Kambe's coupling scheme for a Heisenberg magnet on a graph of six sites and twelve bonds

Site i has spin sᵢ and spin vector Sᵢ (ħ = 1). Find the lowest eigenvalue E₀, and the fields h at which the magnetization jumps when −hΣᵢ Sᵢᶻ is added, for
  (a) H = 2S₁·S₄ + 2S₁·S₅ + 3S₁·S₆ + 2S₂·S₄ + 2S₂·S₅ + 3S₂·S₆ + 2S₃·S₄ + 2S₃·S₅ + 3S₃·S₆ + S₄·S₅ + 3S₄·S₆ + 3S₅·S₆, with all spins 1/2
  (b) H = S₁·S₄ + S₁·S₅ + 2S₁·S₆ + S₂·S₄ + S₂·S₅ + 2S₂·S₆ + S₃·S₄ + S₃·S₅ + 2S₃·S₆ + 2S₄·S₅ + 2S₄·S₆ + 2S₅·S₆, with all spins 1/2
  (c) H = −2S₁·S₄ − 2S₁·S₅ + 2S₁·S₆ − 2S₂·S₄ − 2S₂·S₅ + 2S₂·S₆ − 2S₃·S₄ − 2S₃·S₅ + 2S₃·S₆ + 5S₄·S₅ + 2S₄·S₆ + 2S₅·S₆, with all spins 1/2

(a) Let A = S₂ + S₃, B = S₁ + A, C = S₄ + S₅, D = B + C, S = D + S₆. Then
  H = S₄·S₅ + 2B·C + 3D·S₆ = −B² − (1/2)C² − (1/2)D² + (3/2)S² − 15/8.
These squares commute, a group of spin p has the square p(p + 1), and only the triangle rule ties their spins. For each spin of each group, keep the least sum of the terms within it, with the spins of its two parts that reach it:
  For A, spin 0 gives 0; 1 gives 0
  For B, spin 1/2 from (1/2, 0) gives −3/4; 3/2 from (1/2, 1) gives −15/4
  For C, spin 0 gives 0; 1 gives −1
  For D, spin 1/2 from (3/2, 1) gives −15/4 − 1 − 3/8 = −41/8; 3/2 from (3/2, 1) gives −15/4 − 1 − 15/8 = −53/8; 5/2 from (3/2, 1) gives −15/4 − 1 − 35/8 = −73/8
  For S, spin 0 from (1/2, 1/2) gives −41/8; 1 from (3/2, 1/2) gives −53/8 + 3 = −29/8; 2 from (5/2, 1/2) gives −73/8 + 9 = −1/8; 3 from (5/2, 1/2) gives −73/8 + 18 = 71/8

So E₀ = −41/8 − 15/8 = −7, at total spin 0. Minimizing each square separately would give −11, 57% too low. The slopes of the lower convex hull of the last line are the fields: the magnetization jumps to 1 at h = 3/2, to 2 at h = 7/2 and to 3 at h = 9.

(b) With the same groups,
  H = 2S₄·S₅ + B·C + 2D·S₆ = −(1/2)B² + (1/2)C² − (1/2)D² + S² − 9/4.
The least partial sums are
  For A, spin 0 gives 0; 1 gives 0
  For B, spin 1/2 from (1/2, 0) gives −3/8; 3/2 from (1/2, 1) gives −15/8
  For C, spin 0 gives 0; 1 gives 1
  For D, spin 1/2 from (3/2, 1) gives −15/8 + 1 − 3/8 = −5/4; 3/2 from (3/2, 0) gives −15/8 − 15/8 = −15/4; 5/2 from (3/2, 1) gives −15/8 + 1 − 35/8 = −21/4
  For S, spin 0 from (1/2, 1/2) gives −5/4; 1 from (3/2, 1/2) gives −15/4 + 2 = −7/4; 2 from (5/2, 1/2) gives −21/4 + 6 = 3/4; 3 from (5/2, 1/2) gives −21/4 + 12 = 27/4

So E₀ = −7/4 − 9/4 = −4, at total spin 1. Minimizing each square separately would give −17/2, 113% too low. The magnetization jumps to 2 at h = 5/2 and to 3 at h = 6.

(c) With the same groups,
  H = 5S₄·S₅ − 2B·C + 2D·S₆ = B² + (7/2)C² − 2D² + S² − 9/2.
The least partial sums are
  For A, spin 0 gives 0; 1 gives 0
  For B, spin 1/2 from (1/2, 0) gives 3/4; 3/2 from (1/2, 1) gives 15/4
  For C, spin 0 gives 0; 1 gives 7
  For D, spin 1/2 from (1/2, 0) gives 3/4 − 3/2 = −3/4; 3/2 from (3/2, 0) gives 15/4 − 15/2 = −15/4; 5/2 from (3/2, 1) gives 15/4 + 7 − 35/2 = −27/4
  For S, spin 0 from (1/2, 1/2) gives −3/4; 1 from (3/2, 1/2) gives −15/4 + 2 = −7/4; 2 from (5/2, 1/2) gives −27/4 + 6 = −3/4; 3 from (5/2, 1/2) gives −27/4 + 12 = 21/4

So E₀ = −7/4 − 9/2 = −25/4, at total spin 1. Minimizing each square separately would give −85/4, 240% too low. The magnetization jumps to 2 at h = 1 and to 3 at h = 6.